A moment bootstrap for the site-dependent Hubbard model on the decorated triangular lattice at n = 7/4

Spin-½ electrons move on an infinite two-dimensional lattice with sites A, B, C and D in each cell. Each cell's bonds, with the far end's cell offset in brackets, are A–B, A–C, A–D, B–A(1,0), C–A(0,1), D–A(1,1). Coordination numbers are 6 for A, and 2 for B, C and D.

  H = −Σ_bonds t T_ij + Σ_sites U d_i,

with T_ij = Σ_σ (c†_iσ c_jσ + h.c.), n_i = n_i↑ + n_i↓ and d_i = n_i↑ n_i↓. Here t = 1; U = 2 on A; U = 0 on B, C and D. There are n = 7/4 electrons per site, or 7 per cell, and e is the ground-state energy per site. Which families of operators raise the lower bound on e most?

Bounds on e are rounded outwards (lower ones down, upper ones up). Gaps and percentages come from the rounded bounds.

For any operators O_a, the matrix ⟨O_a† O_b⟩ is positive semidefinite. The expectation values (moments) of a ground state averaged over the symmetries of H obey this. So the least energy of all symmetric moments that do, and that have the given density, is a lower bound, which a sum of squares certifies. Sites are named by position, so B10 is site B of cell (1,0). The equations of motion
  [c↑(A11), H] = −[c↑(D00) + c↑(B01) + c↑(C10) + c↑(B11) + c↑(C11) + c↑(D11)] + 2 n↓(A11) c↑(A11),
  [c↑(B00), H] = −[c↑(A00) + c↑(A10)]
suggest which O to try.

Positive density matrices on single bonds, kept throughout, give e ≥ −0.65139. At that optimum the amplitudes g = ⟨c†_i↑ c_j↑⟩ around site A have Σg² = 6 × 0.1387² ≈ 0.115, within Pauli's limit ⟨n↑⟩(1 − ⟨n↑⟩) = 0.681 × 0.319 ≈ 0.217. Operators are taken from windows: those of radius 0 to 2, counted in bonds, around the sites A00 B00 C00 D00 hold 4, 10 and 26 sites. Taking as O every c_i and c†_i in the largest window gives −0.51951. That optimum has Σg² = 6 × 0.115² ≈ 0.079. The site is empty, spin up, spin down or doubly occupied with probabilities 0, 0.331, 0.331 and 0.338, for which Cauchy–Schwarz allows 0.331(√0 + √0.338)² ≈ 0.112. Adding b_iσ = (2n_i,−σ − 1)c_iσ gives −0.49068. With windows of radius 0, 1 and 2 this bound is −0.65139, −0.52394 and −0.49068.

Upper bounds come from trial states. Uncorrelated sites, filled at random so as to minimize just the on-site terms, have energy 0. A Hartree–Fock state with no appreciable local spins and about equal densities on equivalent sites gives e ≤ −0.44247. Separate strips holding 8/9 of the bonds, in matrix-product states of bond dimension 50, give e ≤ −0.40608. A gap is the distance from a lower bound to −0.44247, relative to the energy 0.44247 gained over the uncorrelated sites.

Each round now tries every remaining family and keeps the best. One-site operators fill the window of radius 2, and the others that of radius 1, which has 9 bonds. Here a pair i, j is a bond; a triple i, j, k is any three connected sites; ñ_i = n_i − 1; S is the spin. Adjoints and all spin components are included. The 4-site ρ is the density matrix of the sites A00 B00 C00 D00. A ground state also has ⟨[H, O]⟩ = 0, which is tried for number-conserving O of low degree whose equation needs no new moments. Trials above a size limit were skipped. Each entry is the rise of the rounded lower bound, in percent of the distance 0.04821 from −0.49068 to the upper bound, and 0 stands for anything under 0.05.
family | new moments at first | round 1 | round 2 | round 3 | round 4
{n_i, n_i², S_i, c†_i c_j} | 221 | 0 | 0.2 | not tried | not tried
{c_i c_i, c_i c_j} | 69 | 0 | 0 | 0.2 | 0.2
ñ_i c_j | 138 | 1.4 | 0.3 | not tried | not tried
S_i c_j | 156 | 7.5 | kept | kept | kept
c†_i c_j c_j | 138 | 0.7 | 1.8 | not tried | not tried
S_i S_j | 23 | 0 | 0 | 0 | 0
S_i b_j | 156 | 4.3 | 0.3 | not tried | not tried
ñ_i b_j | 138 | 1.1 | 0.1 | not tried | not tried
c†_i c_j c_k | 1051 | 1.7 | 3.5 | kept | kept
4-site ρ | 464 | 0 | 0.1 | not tried | not tried
⟨[H, O]⟩ = 0 | 0 | 2.7 | 0.9 | 1.1 | kept
Once S_i c_j is in, the gain from c†_i c_j c_k grows from 1.7% to 3.5%. Once S_i c_j is in, the gain from c†_i c_j c_j grows from 0.7% to 1.8%. Most of what S_i b_j offered in round 1 is also supplied by S_i c_j.

In the ladder each row adds to those above it. The last columns are some uncertified means at one optimum. Sums and limits use their unrounded values.
added | moments | largest matrix | seconds for this solve alone | lower bound | gap | d_i on A | T_ij | S_i·S_j | Σg² | its Cauchy–Schwarz limit
bonds only | 14 | 4 | <0.1 | −0.65139 | 47% | 0.361 | 0.555 | 0.000 | 0.115 | 0.115
c_i | 39 | 26 | <0.1 | −0.51951 | 17% | 0.338 | 0.459 | −0.003 | 0.079 | 0.112
b_i | 100 | 52 | <0.1 | −0.49068 | 11% | 0.387 | 0.456 | −0.024 | 0.078 | 0.181
S_i c_j | 256 | 70 | 0.2 | −0.48708 | 10% | 0.399 | 0.458 | −0.021 | 0.079 | 0.192
c†_i c_j c_k | 1491 | 178 | 11 | −0.48540 | 9.7% | 0.402 | 0.458 | −0.017 | 0.079 | 0.195
⟨[H, O]⟩ = 0 | 1491 | 178 | 12 | −0.48488 | 9.6% | 0.402 | 0.457 | −0.017 | 0.078 | 0.196
{c_i c_i, c_i c_j} | 1534 | 178 | 12 | −0.48480 | 9.6% | 0.402 | 0.457 | −0.017 | 0.078 | 0.197

From the bound −0.48480 after round 4, leaving out c_i costs 0.10687; b_i costs 0.01107; S_i c_j costs 0.00315; c†_i c_j c_k costs 0.00185; ⟨[H, O]⟩ = 0 costs 0.00052; {c_i c_i, c_i c_j} costs 0.00008.

The gap 0.04233 of the best bound splits among the terms of H by the difference of their uncertified means:
term | coefficient per site | mean in the bound | in the best trial state | part of the gap
d_i on A | 0.5 | 0.4020 | 0.4754 | 0.0367
T_ij | −1.5 | 0.4572 | 0.4535 | 0.0056

Result: −0.48480 ≤ e ≤ −0.44247, a gap of 9.6%.